Magnetization steps of spins 1 on an open chain of 9

All 9 sites have spin s = 1. H = Σ J Sᵢ·Sⱼ over 8 bonds:
J = 1 on 1–2, 2–3, 3–4, 4–5, 5–6, 6–7, 7–8, 8–9
Bound the lowest energy E(S) of each total spin. With M the total Sᶻ, which M are provably the ground state's in H − hM?

Bounds on E(S) are rounded outwards (lower ones down, upper ones up), and the largest ε is rounded up. Gaps, steps and percentages come from the printed numbers.

The polarized state has E(9) = 8×1 = 8. A magnon Σ uᵢS⁻ᵢ lowers this by ε if εuᵢ = Σⱼ J sⱼ(uᵢ − uⱼ). Here Σⱼ J sⱼ is 1 on {1,9} and 2 on {2…8}, which leads to ε(ε − 1)(ε − 3)(ε³ − 6ε² + 9ε − 1)(ε³ − 6ε² + 9ε − 3) = 0. The largest ε is the top root of ε³ − 6ε² + 9ε − 3, just under 3.8794. With each spin split into 2s spins 1/2, magnons are bosons whose hard cores and SᶻSᶻ repulsion (J > 0) only raise the energy, so E(9 − k) ≥ 8 − 3.8794k, and ε is the saturation field.

For S = 3, split H − M into solvable pieces, whose minima add up to a lower bound. S(A) sums the spins on the sites A, and a ⊗ b → c gives the sizes of two spins and of their sum. M′ is a piece's own M:
  0.5 S₁·S₂ − 0.5M′ is least at 1 ⊗ 1 → 0: 0.5×(−2) − 0.5×0 = −1; likewise S₈·S₉
  0.5 S₃·S₄ − 0.5M′ is least at 1 ⊗ 1 → 0: 0.5×(−2) − 0.5×0 = −1; likewise S₆·S₇
  0.5 S₄·S₅ − 0.5M′ is least at 1 ⊗ 1 → 0: 0.5×(−2) − 0.5×0 = −1; likewise S₅·S₆
  0.5 S₂·S(1,3) − 0.5M′ is least at 1 ⊗ 2 → 1: 0.5×(−3) − 0.5×1 = −2; likewise S₈·S(7,9)
  0.5 S₃·S(2,4) is least at 1 ⊗ 2 → 1: 0.5×(−3) = −1.5; likewise S₇·S(6,8)
  0.5 S₅·S(4,6) is least at 1 ⊗ 2 → 1: 0.5×(−3) = −1.5
Bonds in several pieces get their full J: 2×0.5 = 1 on 1–2, 2–3, 3–4, 4–5 (and bonds equivalent by symmetry). The pieces' fields total 2×0.5 = 1 on every site. The sum is −2×1 − 2×1 − 2×1 − 2×2 − 2×1.5 − 1.5 = −14.5, so at M = S, E(S) ≥ −14.5 + S.

A moment bound minimizes ⟨H⟩ requiring only ⟨O†O⟩ ≥ 0 for spin polynomials O of a given degree (at degree 3, scalars and vectors on connected sites), and that S² acts as S(S+1) in the moments used. From degree 2 it also uses two facts about a sector's lowest state: ⟨[H, Sᵢ·Sⱼ×Sₖ]⟩ = 0, and ⟨[O, [H, O]]⟩ ≥ 0 for O = Σ c Sᵢ·Sⱼ. At S = 3 the sizes are 20 (<0.1 s), 366 (0.3 s) and 627 (0.5 s) moments. Certified bounds on E(S), with the pieces retuned for each S:
S | multiplets | magnons ≥ | pieces ≥ | degree 1 ≥ | degree 2 ≥ | degree 3 ≥ | trial ≤
8 | 8 | 4.120 | 4.000 | −2.600 | 3.900 | 4.115 | 4.121
7 | 36 | 0.241 | 0.000 | −5.773 | 0.314 | 0.535 | 0.582
6 | 111 | −3.639 | −4.000 | −8.513 | −2.797 | −2.588 | −2.494
5 | 258 | −7.518 | −7.250 | −10.828 | −5.454 | −5.246 | −5.121
4 | 468 | −11.397 | −9.667 | −12.725 | −7.668 | −7.463 | −7.341
3 | 672 | −15.277 | −11.500 | −14.211 | −9.437 | −9.269 | −9.154
2 | 750 | −19.156 | −12.000 | −15.296 | −10.735 | −10.620 | −10.511
1 | 603 | −23.036 | −12.000 | −16.001 | −11.511 | −11.454 | −11.432
0 | 232 | −26.915 | −12.000 | −15.219 | −11.314 | −11.249 | −11.220

Relative to the spectrum's width, about 8 + 11.432 = 19.432, the worst gaps to the trial energies are 81% for magnons (at S = 0), 12% for pieces (at S = 3), 35% for degree 1 (at S = 8), 1.7% for degree 2 (at S = 5) and 0.64% for degree 3 (at S = 5).

M = S is lowest wherever its trial energy − hS is below the lower bound − hS′ of every other spin S′. That proves these steps below saturation:
  M = 1 between h = 0 and −10.62 + 11.432 = 0.812
  M = 2 between h = −10.511 + 11.454 = 0.943 and −9.269 + 10.511 = 1.242
  M = 3 between h = −9.154 + 10.62 = 1.466 and −7.463 + 9.154 = 1.691
  M = 4 between h = −7.341 + 9.269 = 1.928 and −5.246 + 7.341 = 2.095
  M = 5 between h = −5.121 + 7.463 = 2.342 and −2.588 + 5.121 = 2.533
  M = 6 between h = −2.494 + 5.246 = 2.752 and 0.535 + 2.494 = 3.029
  M = 7 between h = 0.582 + 2.588 = 3.17 and 4.12 − 0.582 = 3.538
  M = 8 between h = 4.121 − 0.535 = 3.586 and 8 − 4.121 = 3.879
The widest of these, at 1/9 of the full M, spans 21% of the saturation field. With the upper and lower bounds swapped, the same test shows that S = 0 is never lowest at any h ≥ 0. The graph is bipartite, so Lieb–Mattis gives S = 1 at h = 0 without any numerics.